Rydberg blockade on a 48-site patch of the triangular lattice, at detuning Δ = 4

48 atoms sit on a triangular grid of spacing 1 (dots are empty):
   .   1   2   .   .   .
 .   .   3   4   5   .
   .   6   7   8   9   .
10  11  12  13  14  15
  16  17  18  19  20  21
22  23  24  25  26  27
  28  29  30  31  32  33
34  35  36  37  38  39
   .  40  41  42  43   .
 .   .  44  45  46   .
   .  47  48   .   .   .
A radius of 1.9 blockades 213 pairs. No such pair may be doubly excited. In units of half the Rabi frequency, H = −Σ σˣᵢ − Δk on the allowed configurations, where k counts excited atoms and Δ = 4. Bound the lowest energy E₀.

Bounds, including those on Hψ/ψ, ⟨k⟩ and the cliques' levels, are rounded outwards (lower ones down, upper ones up). Widths come from the printed bounds.

Keeping the blockade only inside the cliques {1,2,3,4}, {5}, {6,7,11,12}, {8,9,14,15}, {10,16,17,22}, {13,19,20,25}, {18,23,24,30}, {21,26,27,33}, {28,29,34,35}, {31,36,37,42}, {32,38,39,43}, {40,44,45,47}, {41,46,48} enlarges the space, which can only lower the energy. Each clique is then a superatom whose drive grows as √size, with lowest level −(4 + √(16 + 4×4))/2 > −4.829, −(4 + √(16 + 4×3))/2 > −4.646 and −(4 + √(16 + 4×1))/2 > −4.237, so E₀ ≥ −11×4.829 − 4.646 − 4.237 = −62.002. Keeping it inside the larger parts {1…24} and {25…48}, with 2037 and 1805 states, certified diagonalization gives E₀ ≥ −30.084 − 26.177 = −56.261.

Off-diagonal elements are ≤ 0, so E₀ ≥ min Hψ/ψ for any ψ > 0 (Barta). The N(k) configurations with k excitations leave at most F(k) atoms free to be excited. Take ψ = 1.29ᵏ. Then Hψ/ψ (last column) is lowest for an excited set that leaves the most free:
k | N | F | −k/1.29 − 4k − 1.29F ≥
0 | 1 | 48 | −61.92
1 | 48 | 43 | −60.25
2 | 915 | 38 | −58.58
3 | 9022 | 33 | −56.9
4 | 50,361 | 29 | −56.52
5 | 164,442 | 25 | −56.13
6 | 315,778 | 21 | −55.75
7 | 352,724 | 17 | −55.36
8 | 224,457 | 13 | −54.98
9 | 79,326 | 9 | −54.59
10 | 15,387 | 6 | −55.5
11 | 1658 | 4 | −57.69
12 | 102 | 2 | −59.89
13 | 4 | 0 | −62.08
So this ψ gives E₀ ≥ −62.08. From above, ψ = 9.4ᵏ weights the rows by N×88.36ᵏ, mostly k = 11 (3.9%), k = 12 (21.4%) and k = 13 (74.2%). The unrounded weights give ⟨k⟩ ≥ 12.693, so E₀ ≤ −(4 + 2/9.4)⟨k⟩ ≤ −53.47.

Now let ψ be any function of k. Barta gives E₀ ≥ −57.95 if every ratio r(k) = ψ(k+1)/ψ(k) has F(k)r(k) ≤ 57.95 − 4k − k/r(k−1). Rounding each down:
  r(0) = 57.95/48 → 1.207
  r(1) = (57.95 − 4 − 1/1.207)/43 → 1.235
  r(2) = (57.95 − 8 − 2/1.235)/38 → 1.271
  r(3) = (57.95 − 12 − 3/1.271)/33 → 1.32
  r(4) = (57.95 − 16 − 4/1.32)/29 → 1.342
  r(5) = (57.95 − 20 − 5/1.342)/25 → 1.368
  r(6) = (57.95 − 24 − 6/1.368)/21 → 1.407
  r(7) = (57.95 − 28 − 7/1.407)/17 → 1.469
  r(8) = (57.95 − 32 − 8/1.469)/13 → 1.577
  r(9) = (57.95 − 36 − 9/1.577)/9 → 1.804
  r(10) = (57.95 − 40 − 10/1.804)/6 → 2.067
  r(11) = (57.95 − 44 − 11/2.067)/4 → 2.157
  r(12) = (57.95 − 48 − 12/2.157)/2 → 2.193
and finally 57.95 − 52 − 13/2.193 ≈ 0.022 ≥ 0. This is a tridiagonal eigenproblem with squared off-diagonals (k+1)F(k) = 48, 86, 114, 132, 145, 150, 147, 136, 117, 90, 66, 48, 26. Rayleigh's upper bound replaces F(k) by its mean (k+1)N(k+1)/N(k), giving 48, 76.3, 88.7, 89.3, 81.6, 69.1, 54.7, 40.7, 28.6, 19.4, 13.0, 8.86, 6.63.

Barta's and Rayleigh's bounds, each optimized separately, with parameters counted after symmetry and widths relative to the 1.49 that driving provably gains below −52:
  ψ(k), from the two tridiagonal eigenvalues (13 parameters): [−57.95, −53.49], 299%
The larger parts do better from below, and narrow that to [−56.261, −53.49], 186%.

Elsewhere ψ(k) gives [−9.62, −8.51] at Δ = −4, [−22.53, −16.87] at Δ = 0, [−36.85, −28.58] at Δ = 2 and [−261.30, −260.32] at Δ = 20. For large Δ the ends approach −13Δ − 26/Δ and −13Δ − 6.63/Δ.